A particle in a wavy disc with the harmonics 3 and 4

A hard wall follows (1.25ρ cos t, ρ sin t), with ρ = 1 + 0.1 cos 3t − 0.05 cos 4t. Bound the lowest eigenvalue λ of the continuum −∇² inside.

Bounds, including those on the sums u and v, are rounded outwards (lower ones down, upper ones up). Percentages come from the printed bounds.

The area is 1.2578125π, so Faber–Krahn gives λ ≥ 4.597. In polar coordinates, these two sums solve −∇²ψ = k²ψ exactly, for k = 2.17 and 2.27:

u = J₀(2.17r) − 0.09 J₁(2.17r) cos θ + 0.38 J₂(2.17r) cos 2θ + 0.58 J₃(2.17r) cos 3θ − 0.93 J₄(2.17r) cos 4θ
v = J₀(2.27r) + 0.36 J₂(2.27r) cos 2θ + 0.55 J₃(2.27r) cos 3θ − 0.74 J₄(2.27r) cos 4θ

Along the part of the wall that symmetry doesn't repeat, with each term rounded to four decimals and left out if that gives zero:

t | r, θ | u on the wall | v on the wall
0° | 1.313, 0.0° | −0.2044 − 0.0354 + 0.1827 + 0.1633 − 0.1047 = 0.0015 | −0.2530 + 0.1749 + 0.1680 − 0.0957 = −0.0058
15° | 1.291, 12.1° | −0.1859 − 0.0360 + 0.1656 + 0.1277 − 0.0660 = 0.0054 | −0.2359 + 0.1591 + 0.1315 − 0.0604 = −0.0057
30° | 1.222, 24.8° | −0.1210 − 0.0372 + 0.1145 + 0.0383 + 0.0133 = 0.0079 | −0.1745 + 0.1111 + 0.0397 + 0.0122 = −0.0115
45° | 1.108, 38.7° | −0.0003 − 0.0365 + 0.0360 − 0.0506 + 0.0545 = 0.0031 | −0.0564 + 0.0354 − 0.0529 + 0.0504 = −0.0235
60° | 0.988, 54.2° | 0.1419 − 0.0297 − 0.0459 − 0.0845 + 0.0324 = 0.0142 | 0.0868 − 0.0457 − 0.0891 + 0.0302 = −0.0178
75° | 0.921, 71.5° | 0.2245 − 0.0165 − 0.1070 − 0.0616 − 0.0087 = 0.0307 | 0.1717 − 0.1071 − 0.0652 − 0.0081 = −0.0087
90° | 0.950, 90.0° | 0.1886 − 0.1392 − 0.0352 = 0.0142 | 0.1347 − 0.1391 − 0.0329 = −0.0373
105° | 1.065, 108.5° | 0.0493 + 0.0154 − 0.1262 + 0.0871 − 0.0144 = 0.0112 | −0.0069 − 0.1247 + 0.0914 − 0.0134 = −0.0536
120° | 1.202, 125.8° | −0.1002 + 0.0247 − 0.0551 + 0.1309 + 0.0632 = 0.0635 | −0.1544 − 0.0535 + 0.1360 + 0.0582 = −0.0137
135° | 1.269, 141.3° | −0.1653 + 0.0299 + 0.0396 + 0.0671 + 0.0849 = 0.0562 | −0.2166 + 0.0381 + 0.0692 + 0.0779 = −0.0314
150° | 1.222, 155.2° | −0.1210 + 0.0372 + 0.1145 − 0.0383 + 0.0133 = 0.0057 | −0.1745 + 0.1111 − 0.0397 + 0.0122 = −0.0909
165° | 1.117, 167.9° | −0.0095 + 0.0453 + 0.1507 − 0.0946 − 0.0410 = 0.0509 | −0.0655 + 0.1480 − 0.0989 − 0.0380 = −0.0544
180° | 1.063, 180.0° | 0.0525 + 0.0485 + 0.1577 − 0.1050 − 0.0521 = 0.1016 | −0.0037 + 0.1558 − 0.1102 − 0.0484 = −0.0065

A fine grid with a bound on the second derivative proves u ≥ 0.0015 and v ≤ −0.0055 on the whole wall. As v(0) = 1, a nodal domain of v lies inside, so λ ≤ 2.27² = 5.1529. If u were negative somewhere inside, that nodal domain would have the level 2.17², and so by Faber–Krahn an area of at least 1.228π. For r ≤ 0.2, |Jₘ(x)| ≤ (x/2)ᵐ/m! gives u ≥ J₀(0.434) − 0.030 > 0. The remaining area 1.2178125π is too small. So u is positive, and by Barta λ ≥ 2.17² = 4.7089. Linear programs for the coefficients, which must leave a margin for the gaps in the grid, give:

highest order | lower | upper | gap/upper | time
0 | 3.35 | 6.86 | 51% | 0.2 s
1 | 3.48 | 6.50 | 46% | 0.3 s
2 | 4.04 | 5.99 | 33% | 0.5 s
4 | 4.73 | 5.10 | 7.3% | 0.6 s
7 | 4.84 | 4.98 | 2.8% | 0.9 s
11 | 4.889 | 4.940 | 1.0% | 1.0 s
17 | 4.906 | 4.924 | 0.37% | 1.8 s

The best lower bound, 4.906, beats Faber–Krahn by 6.7%.